Classical Heisenberg spins on the lattice of coupled ladders, with J₁, J₁′, J₂, J₃ and J₅

The infinite lattice of coupled ladders has sites (0,0), (3,0), repeated with periods (0,3) and (7,0), with metric R² = x² + y². Each site has a classical unit vector S in three dimensions, and H = Σ J Sᵢ·Sⱼ, counting each pair once, with couplings labelled by symmetry class.

class | R² | example | pairs per site
1 | 9 | (0,0) to (0,3) | 1
1′ | 9 | (0,0) to (3,0) | 1/2
2 | 16 | (−4,0) to (0,0) | 1/2
3 | 18 | (0,0) to (3,3) | 1
5 | 36 | (0,0) to (0,6) | 1

Bound the ground-state energy per site, E₀, for (J₁, J₁′, J₂, J₃, J₅) = (6, 3, −3, 2, 4), (−6, −2, −5, −1, 2), (5, 4, 4, 2, 2) and (4, 1, 2, 3, −1).

Decimal bounds are rounded outwards (lower ones down, upper ones up). Gaps come from the printed bounds.

The Luttinger–Tisza method relaxes |S| = 1 on every site to ⟨|S|²⟩ = 1 on average. The energy is then a quadratic form in Fourier modes, so E₀ ≥ min λ(k), where λ is the lowest eigenvalue of Λ = ½ Σ J e^(ik·r), summed over the separations r from one sublattice to another. Here k·r = ux + vy, and the sublattices are those of (0,0) and (3,0). The nonzero upper entries are
Λ₁₁ = Λ₂₂ = J₁ cos 3v + J₅ cos 6v
Λ₁₂ = (1/2)J₁′ e^(3iu) + (1/2)J₂ e^(−4iu) + (1/2)J₃(e^(i(3u+3v)) + e^(i(3u−3v)))

Symmetric points of the zone, with some exact eigenvalues, are:
k₁ = (0°, 0°): (2J₁ − J₁′ − J₂ − 2J₃ + 2J₅)/2, (2J₁ + J₁′ + J₂ + 2J₃ + 2J₅)/2
k₂ = (25.7°, 0°): (2J₁ − J₁′ + J₂ − 2J₃ + 2J₅)/2, (2J₁ + J₁′ − J₂ + 2J₃ + 2J₅)/2
k₃ = (0°, 60°): (J₁′ + J₂ + 2J₅ − 2J₁ − 2J₃)/2, (2J₃ + 2J₅ − 2J₁ − J₁′ − J₂)/2
k₄ = (25.7°, 60°): (J₁′ + 2J₅ − 2J₁ − J₂ − 2J₃)/2, (J₂ + 2J₃ + 2J₅ − 2J₁ − J₁′)/2

For (6, 3, −3, 2, 4), in terms of each class's mean C = ⟨Sᵢ·Sⱼ⟩, the energy per site is E = 6C₁ + (3/2)C₁′ − (3/2)C₂ + 2C₃ + 4C₅ ≥ −15. A squared sum of the spins a, b, c, … of a cluster is never negative, and averaging it over the cluster's symmetry images constrains these means. Brackets give the classes of its pairs. Elaborate squares can do better than simple ones, but are listed only where they match the best bound from λ.
On the straight row a (0,−3), b (0,0), c (0,3) [ab, bc in class 1; ac in 5], L₁ = ⟨|2a + b + 2c|²⟩ = 9 + 8C₁ + 8C₅ ≥ 0.
On the 4-site cluster a (0,−3), b (0,0), c (3,0), d (0,3) [ab, bd in 1; bc in 1′; ac, cd in 3; ad in 5], L₂ = ⟨|2a + 2b + c + 2d|²⟩ = 13 + 16C₁ + 4C₁′ + 8C₃ + 8C₅ ≥ 0. So E + 15/2 = (1/4)L₁ + (1/4)L₂ + (1/2)(1 + C₁′) + (3/2)(1 − C₂) ≥ 0.
In floating point, λ = 8, 5, −4, −3 at the symmetric points. The least found is −15/2, at k = (25.7°, 34.8°).
Coplanar spins at azimuth k·r + φ on the site at r (one φ for each sublattice), with k = (25.7°, 34.8°), φ = (0°, 102.9°), all at polar angle 90° (as whenever none is given), have C = (−0.248690, −1, 0.999998, 0.248690, −0.876307) and E ≤ −7.4999. So −15/2 ≤ E₀ ≤ −7.4999. Relative to the size of the upper bound, the gaps were 100.003% (bonds) and 0.0013% (squares, at the level of rounding). The lower bound used only ⟨|S|²⟩ = 1, so it holds for every mode. The uniform mode has eigenvalue 12, so at magnetization M, E ≥ −15/2 + (39/2)M², and a field h ≥ 39, which adds −hM, saturates the spins.

For (−6, −2, −5, −1, 2), E = −6C₁ − C₁′ − (5/2)C₂ − C₃ + 2C₅ ≥ −25/2.
On the sites of L₁, ⟨|a − 2b + c|²⟩ = 6 − 8C₁ + 2C₅, so L₃ = 3 − 4C₁ + C₅ ≥ 0.
On (0,−3), (3,0), (0,3) [ab, bc in 3; ac in 5], ⟨|2b − a − c|²⟩ = 6 − 8C₃ + 2C₅, so L₄ = 3 − 4C₃ + C₅ ≥ 0.
On the sites of L₁, L₅ = ⟨|a − b + c|²⟩ = 3 − 4C₁ + 2C₅ ≥ 0. So E + 35/4 = (5/4)L₃ + (1/4)L₄ + (1/4)L₅ + (1 − C₁′) + (5/2)(1 − C₂) ≥ 0.
Here λ = −17/2, −9/2, 11/2, 11/2 at the symmetric points. The least found is −8.5625, at k = (0°, 9.7°). A grid of N steps along each reciprocal period misses at most B(2π/N)²/8, where B sums bounds on Λ's second derivatives in those phases. With B = 793/49, the grids N = 8, 64, 8192 (refined only where needed, in interval arithmetic) have the least λ = −17/2, −8.5623, −8.5625, and so prove E₀ ≥ −9.8, −8.582, −8.5626.
Coplanar spins with k = (0°, 9.7°), φ = (0°, 0°) have C = (0.87377, 1, 1, 0.87377, 0.52696) and E ≤ −8.5624. So −8.5626 ≤ E₀ ≤ −8.5624. The gaps were 46% (bonds), 2.2% (squares) and 0.0023% (Luttinger–Tisza, all from the grid and rounding).

For (5, 4, 4, 2, 2), E = 5C₁ + 2C₁′ + 2C₂ + 2C₃ + 2C₅ ≥ −13.
On the sites of L₁, L₆ = ⟨|a + b + c|²⟩ = 3 + 4C₁ + 2C₅ ≥ 0.
On the square a (0,0), b (3,0), c (0,3), d (3,3) [ac, bd in 1; ab, cd in 1′; ad, bc in 3], ⟨|a + b + c + d|²⟩ = 4 + 4C₁ + 4C₁′ + 4C₃, so L₇ = 1 + C₁ + C₁′ + C₃ ≥ 0. So E + 53/8 = (1/8)L₁ + (1/2)L₆ + 2L₇ + 2(1 + C₂) ≥ 0.
Here λ = 1, 5, −5, −5 at the symmetric points. The least found is −6.5625, at k = (0°, 37.3°). With B = 803/49, the grids N = 8, 64, 8192 have the least λ = −6.1213, −6.5623, −6.5625, and so prove E₀ ≥ −7.39, −6.583, −6.5626.
Coplanar spins with k = (0°, 37.3°), φ = (0°, 180°) have C = (−0.37299, −1, −1, 0.37299, −0.72176) and E ≤ −6.5624. So −6.5626 ≤ E₀ ≤ −6.5624. The gaps were 98% (bonds), 0.95% (squares) and 0.0030% (Luttinger–Tisza, all from the grid and rounding).

For (4, 1, 2, 3, −1), E = 4C₁ + (1/2)C₁′ + C₂ + 3C₃ − C₅ ≥ −19/2. Better, E + 17/2 = (1/2)L₇ + (7/2)(1 + C₁) + (1 + C₂) + (5/2)(1 + C₃) + (1 − C₅) ≥ 0.
Here λ = −3/2, 1/2, −13/2, −17/2 at the symmetric points. The least found is −17/2, at k₄.
Nearly collinear spins with k = (25.7°, 60°), φ = (0°, −77.1°) have C = (−1, 1, −0.999998, −1, 1) and E ≤ −8.4999. So −17/2 ≤ E₀ ≤ −8.4999. The gaps were 12% (bonds) and 0.0012% (squares, at the level of rounding).